12 repelling beads joined by 22 springs

Classical beads a to l move in three dimensions. Each of the springs ab, ah, aj, ak, bc, be, bf, cd, ch, cl, de, di, dl, ef, ej, fg, gh, gi, hi, ij, jk, kl has the energy r²/2, and each of the 66 pairs of beads adds 1/r, r being their distance. Springs can cross. Enclose the lowest energy E₀.

Bounds are rounded outwards (lower ones down, upper ones up), the best c down, and energies in other dimensions up. Unless stated otherwise, gaps come from the printed bounds, and shares of the gap are rounded so that they add up.

For any w > 0, 1/r ≥ m(w) − wr²/2 with m = (3/2)w^(1/3), and equality at w = 1/r³. Giving each pair a weight w leaves Σ m(w) plus a quadratic form in the positions, with the matrix Ω = L − L(w), where L is the springs' graph Laplacian and L(w) that of the weights. So Ω ⪰ 0 proves E₀ ≥ Σ m(w).

Equal weights. The degrees are 4, 4, 4, 4, 4, 3, 3, 4, 4, 4, 3, 3, and det(λ − L) = λ(λ − 2)²(λ − 3)²(λ − 5)⁴(λ − 7)(λ² − 7λ + 8). Its lowest nonzero root, 1.4384, must cover the eigenvalue 12w of L(w), so w = 0.1198 (rounded down) and E₀ ≥ 48.80.

Paths. There are 22, 36, 8 pairs at graph distances D = 1, 2, 3. Try w = c/D³. By Cauchy–Schwarz a pair's r² is at most D times the sum of r² along a shortest path, so it loads each spring there by c/D², shared equally among such paths. The loads, divided by c, are
ab ah bc ch de di ej ij: 1 + 4/4 + (19/14)/9 = 2.1508
fg kl: 1 + 4/4 + (2/7)/9 = 2.0317
ak bf cl dl ef gh gi jk: 1 + 3/4 + (8/7)/9 = 1.877
aj be cd hi: 1 + 2/4 + (6/7)/9 = 1.5952
Loads up to 1 keep Ω ⪰ 0, so c ≈ 0.4649. The unrounded c gives m ≈ 1.1621, 0.5810, 0.3874 and E₀ ≥ 49.58. Testing Ω directly allows c = 0.5849, for 53.52.

Free weights. E is convex in the Gram matrix of the beads, so its minimum in 11 dimensions is easy to find, and its unrounded distances give the best w, here rounded down.
pairs | D | r | w | m | r in 3D
ab ah bc ch de di ej ij | 1 | 1.419 | 0.349 | 1.0561 | 1.17–1.81
aj be cd hi | 1 | 1.151 | 0.656 | 1.3033 | 1.16
ak bf cl dl ef gh gi jk | 1 | 1.268 | 0.49 | 1.1826 | 1.22–1.32
fg kl | 1 | 1.369 | 0.389 | 1.0950 | 1.31
ac bh dj ei | 2 | 1.681 | 0.21 | 0.8916 | 1.49
ae ai bd bj ce ci dh hj | 2 | 1.827 | 0.163 | 0.8194 | 1.23–2.04
af ag bk bl cf cg df dg ek el fj gj hk hl ik il | 2 | 2.257 | 0.0869 | 0.6644 | 2.18–2.60
al bg ck dk eg fh fi jl | 2 | 1.977 | 0.129 | 0.7579 | 1.70–2.06
ad bi cj eh | 3 | 2.037 | 0.118 | 0.7357 | 1.54–2.17
fk fl gk gl | 3 | 3.165 | 0.0315 | 0.4737 | 3.31–3.46
Ω has the diagonal 1.199, 1.199, 1.199, 1.199, 1.199, 0.962, 0.962, 1.199, 1.199, 1.199, 0.962, 0.962, and exact elimination finds only the positive pivots 1.20, 0.846, 0.821, 1.07, 0.755, 0.166, 0.231, 0.02, 0.03, 0.02, 0.01. So E₀ ≥ 56.96. Weights of 14 digits (0.02 s) give 57.01, and with the best of 150 descents in 3D,
57.01 ≤ E₀ ≤ 58.07.

Relative to the upper bound, the gap is 16% with equal weights, 15% with paths, 7.8% with the best c and 1.8% with free weights. The relaxed optimum spans 4 dimensions (numerically), with Σx² = 10.3, 3.76, 3.76, 2.65 along its principal axes. The trial has Σx² = 12.6, 5.12, 3.69. Of the gap, from unrounded values, 9.8% is the quadratic form Ω, and the tangents lose 90.2%, led by the rows of ab (29.0%), ae (27.3%) and ad (10.7%). The best energies found in 1D (86.00) and in 2D (60.65) obey the same bound.